Two-dimensional CH⁶⁺ at a bond length of 0.1: a lower bound from the local energy, built term by term

An electron moves in the xz plane around two fixed nuclei on the z axis: A, of charge 6, at z = −0.05, and B, of charge 1, at z = 0.05. Its distances are a from A and b from B. E is the ground-state energy. In atomic units, without the constant Coulomb energy between A and B,
  H = −∇²/2 + V, with V = −6/a − 1/b.
A large variational calculation gives E ≈ −83.3114 (computed), and the continuum starts at 0. The task is to prove a lower bound without a basis set.

The configurations are |a − b| ≤ 0.1 ≤ a + b. Let c = (a² + b² − 0.01)/(2ab), the cosine of the angle between the directions to A and B. The lowest state is unique and has no nodes, so it is a function of a and b. With Δ = ∇²,
  |∇a|² = 1, |∇b|² = 1, ∇a·∇b = c, Δa = 1/a, Δb = 1/b.

The local energy of φ = exp(−S) is
  W = Hφ/φ = V + ΔS/2 − |∇S|²/2.
For any state ψ of this form, integration by parts gives ⟨ψ|H − W|ψ⟩ = ∫|∇ψ − ψ∇φ/φ|²/2 ≥ 0, so E ≥ inf W (Barta's inequality). Here S must be finite inside the region. It may have cusps, but no kink across a line, which would add a delta function to W. W is concave in the coefficients of S, so optimizing them is a convex problem with one constraint for each configuration, and only a few constraints are active. Adding a multiple of f to S changes W at the rate Δf/2 − ∇S·∇f. It can raise the best bound by at most its coefficient times the sum of these rates, weighted by the active constraints' Lagrange multipliers. Limits are for ε → 0⁺. Where W diverges, the constraint is that its leading coefficient is not negative, and the rates are those of that coefficient. The rates use the printed coefficients. Multipliers and optimized values are only computed. The multipliers add up to 1, apart from those where W diverges, and negligible ones are left out. “Proved” means that W ≥ the bound, with its denominators cleared, was verified rigorously for all configurations by Bernstein subdivision. Proved bounds are rounded down, and the gaps and their percentages come from the bounds and E as printed.

Start with S = αa + βb, for which
  W = (α − 12)/(2a) + (β − 2)/(2b) − α²/2 − β²/2 − αβc.
With β = 2 and α = 12, E ≥ −98 is proved, which leaves a gap of 15 to the computed E.
At the optimum, the active constraints are:
  (1) a = 0.1, b = 0.2 (on the axis, on the side of A): W = −α²/2 − αβ − β²/2 + 5α + 5β/2 − 65, multiplier 1
  (2) a = 0.1 + ε, b = ε (at B): εW → β/2 − 1, multiplier 23
  (3) a = ε, b = 0.1 + ε (at A): εW → α/2 − 6, multiplier 18
Constraint (1) lies on a = b − 0.1, where
  W = (β − 2)/(2b) − (α + β)²/2 + 5(α − 12)/(10b − 1).

Each new term comes from a scan of simple ones, with constants sized from the variational wave function. Every candidate in turn is added, with all the coefficients roughly optimized, and one is picked by how much of the gap it closes, with a penalty for a long Δf. The other candidates shown are sampled afterwards, favouring those that gain, but leaving out any that beat it or nearly tie. Pairs of the candidates shown are tried too, though some may be skipped. A pair is kept only if it looks clearly better than those tried that include the term picked and have no tiny coefficient. The search also tries dropping a term that it added earlier, or changing any constant in it. These tries are reported only when they are adopted.

Round 1. About 45 candidates are tried for a term γf, including these:
  f = (a − b)², Δf = 8 − 2a/b − 2b/a − 4c.
  f = ln(a + b), Δf = 1/(100ab(a + b)²).
  f = a/(0.1 + b), Δf = 1/(a(0.1 + b)) − a/(b(0.1 + b)²) − 2c/(0.1 + b)² + 2a/(0.1 + b)³.
One more from the sample is left out, because its weighted sum of rates is unreliable.
With all the coefficients optimized again:
  f | rates at (1), (2), (3) | weighted sum | best γ | bound
  (a − b)² | −0.5, −0.1, −0.1 | −4.6 | −3.5 | −86.0
  ln(a + b) | −91, 5, 5 | 110 | no gain (meaning under about 1% of what is left to gain)
  a/(0.1 + b) | −25, −5, 2.5 | −95 | −0.23 | −93.0
Keep (a − b)², so that S = αa + βb + γ(a − b)².
With γ = −3.5, β = 1.34 and α = 11.45, E ≥ −86.1 is proved, which leaves a gap of 2.8.
At the optimum, the active constraints are:
  (1) a = 0.036, b = 0.111 (on the side of A): multiplier 0.84
  (2) a = 0.124, b = 0.024 (on the axis, on the side of B): multiplier 0.16
Constraint (2) lies on a = 0.1 + b, where
  W = (5β − γ − 10)/(10b) − (α + β)²/2 + (5α + γ − 60)/(1 + 10b).

Round 2. About 45 candidates are tried for a term δf, including these:
  f = (a − b)³, Δf = −3a²/b + 21a + 3b²/a − 21b − 12ac + 12bc.
  f = ln(0.05 + a + b), Δf = 1/(a(0.05 + a + b)) + 1/(b(0.05 + a + b)) − 2(1 + c)/(0.05 + a + b)².
  f = ln(a + b).
  f = ab, Δf = a/b + b/a + 2c. It makes ε²W → −2δ² at a = 1/ε + 0.1, b = 1/ε, so δ = 0.
  f = ab/(0.01 + ab), Δf = (1 − 200a² − 200b²)(100ab − 1)/(ab(1 + 100ab)³).
With all the coefficients optimized again:
  f | rates at (1), (2) | weighted sum | best δ | bound
  (a − b)³ | −0.19, −0.50 | −0.24 | −7.2 | −84.38
  ln(0.05 + a + b) | −38, −55 | −41 | −0.018 | −85.28
  ln(a + b) | −68, −96 | −72 | −0.010 | −85.36
  ab/(0.01 + ab) | −34, 5.9 | −28 | −0.023 | −85.52
Keep (a − b)³, so that S = αa + βb + γ(a − b)² + δ(a − b)³.
With δ = −7, γ = −3.7, β = 1.1 and α = 11.52, E ≥ −84.41 is proved, which leaves a gap of 1.1.
At the optimum, the active constraints are:
  (1) a = 0.058, b = 0.09 (on the side of A): multiplier 0.61
  (2) a = 0.024, b = 0.124 (on the axis, on the side of A): multiplier 0.31
  (3) a = 0.124, b = 0.024 (on the axis, on the side of B): multiplier 0.08

Round 3. About 45 candidates are tried for a term ηf, including these:
  f = ln(0.05 + a + b).
  f = ln(a + b).
  f = ab/(0.5 + a + b), Δf = a/(b(0.5 + a + b)) + b/(a(0.5 + a + b)) + 2c/(0.5 + a + b) − a(3 + 2c)/(0.5 + a + b)² − b(3 + 2c)/(0.5 + a + b)² + 4ab(1 + c)/(0.5 + a + b)³.
  f = b/(0.2 + a), Δf = 1/(b(0.2 + a)) − b/(a(0.2 + a)²) − 2c/(0.2 + a)² + 2b/(0.2 + a)³.
  f = 1/(a + b), Δf = −1/(a(a + b)²) − 1/(b(a + b)²) + 4(1 + c)/(a + b)³.
  f = b²/(1/200 + b²), Δf = 4/(1/200 + b²) − 12b²/(1/200 + b²)² + 8b⁴/(1/200 + b²)³.
  f = ln(0.15 + a − b), Δf = 1/(a(0.15 + a − b)) − 1/(b(0.15 + a − b)) + 2(c − 1)/(0.15 + a − b)².
With all the coefficients optimized again:
  f | rates at (1), (2), (3) | weighted sum | best η | bound
  ln(0.05 + a + b) | −30, −53, −53 | −39 | −0.022 | −83.62
  ln(a + b) | −53, −94, −94 | −69 | −0.011 | −83.71
  ab/(0.5 + a + b) | −0.32, 2.1, 2.1 | 0.62 | 1.0 | −83.74
  b/(0.2 + a) | 19, −68, 18 | −8.1 | −0.077 | −83.99
  1/(a + b) | 710, 1300, 1300 | 940 | 0.00073 | −83.85
  b²/(1/200 + b²) | −27, −50, 160 | −19 | −0.017 | −84.16
  ln(0.15 + a − b) | −115, 336, −67.2 | 29 | 0.0062 | −84.27
Keep ln(0.05 + a + b), so that S = αa + βb + γ(a − b)² + δ(a − b)³ + η ln(0.05 + a + b).
With η = −0.022, δ = −7, γ = −3.62, β = 1.216 and α = 11.633, E ≥ −83.64 is proved, which leaves a gap of 0.33.
At the optimum, the active constraints are:
  (1) a = 0.05, b = 0.15 (on the axis, on the side of A): multiplier 0.715
  (2) a = 0.034, b = 0.066 (between A and B, on the side of A): multiplier 0.28
  (3) a = 0.08, b = 0.11 (on the side of A): multiplier 0.005
  (4) a = 0.1 + ε, b = ε (at B): εW → β/2 − γ/10 − 3δ/200 + 10η/3 − 1, multiplier 2.9
  (5) a = ε, b = 0.1 + ε (at A): εW → α/2 − γ/10 + 3δ/200 + 10η/3 − 6, multiplier 1.6
Constraint (2) lies on a = 0.05 + 0.5ℓ, b = 0.05 − 0.5ℓ for some ℓ, where
  W = 4γ + 12δℓ + 10(3α + 20η − 36)/(3(1 + 10ℓ)) + 20γℓ/(1 + 10ℓ) + 30δℓ²/(1 + 10ℓ) + 10(3β + 20η − 6)/(3(1 − 10ℓ)) − 20γℓ/(1 − 10ℓ) − 30δℓ²/(1 − 10ℓ) − (α − β + 4γℓ + 6δℓ²)²/2.

Round 4. About 40 candidates are tried for a term ζf, including these:
  f = ab/(0.03 + ab), Δf = 3(1 − 200a² − 200b²)(100ab − 3)/(ab(3 + 100ab)³).
  f = ln(0.03 + a²), Δf = 4/(0.03 + a²) − 4a²/(0.03 + a²)².
  f = ln(0.12 + a − b), Δf = 1/(a(0.12 + a − b)) − 1/(b(0.12 + a − b)) + 2(c − 1)/(0.12 + a − b)².
  f = ln(0.15 + a − b).
  f = b²/(0.05 + b²), Δf = −80(20b² − 1)/(1 + 20b²)³.
  f = (a − b)⁵, Δf = 5(a − b)⁴/a − 5(a − b)⁴/b + 40(1 − c)(a − b)³.
  f = a²/(3/1000 + a²), Δf = 4/(3/1000 + a²) − 12a²/(3/1000 + a²)² + 8a⁴/(3/1000 + a²)³.
With all the coefficients optimized again:
  f | rates at (1), (2), (3), (4), (5) | weighted sum | best ζ | bound
  ab/(0.03 + ab) | −20, −4.3, −21, 1.7, 1.7 | −8.0 | no gain
  ln(0.03 + a²) | 18, 38, −8.3, 0, 0 | 23 | no gain
  ln(0.12 + a − b) | 330, −420, −110, −2.3, 25 | 150 | 0.00092 | −83.54
  ln(0.15 + a − b) | 133, −267, −68.3, −2, 10 | 30 | 0.0061 | −83.50
  b²/(0.05 + b²) | −29, 53, −3.0, 0, 0 | −5.9 | no gain
  (a − b)⁵ | 0.0033, −0.0014, −0.00029, −0.00025, 0.00025 | 0.0016 | 62 | −83.54
  a²/(3/1000 + a²) | −110, 26, −91, 0, 0 | −72 | −0.00035 | −83.61
Keep ln(0.15 + a − b), so that S = αa + βb + γ(a − b)² + δ(a − b)³ + η ln(0.05 + a + b) + ζ ln(0.15 + a − b).
With ζ = 0.006, η = −0.022, δ = −8.5, γ = −3.43, β = 1.2325 and α = 11.604, E ≥ −83.514 is proved, which leaves a gap of 0.20.

In all, S = 11.604a + 1.2325b − 3.43(a − b)² − 8.5(a − b)³ − 0.022 ln(0.05 + a + b) + 0.006 ln(0.15 + a − b)
gives E ≥ −83.514. The gap is 1.4% of the first one, and 0.24% of the binding energy. Optimized, all the terms give −83.50, and leaving out one that was added earlier would give:
  without (a − b)²: −86.5
  without (a − b)³: −84.43
  without ln(0.05 + a + b): −84.27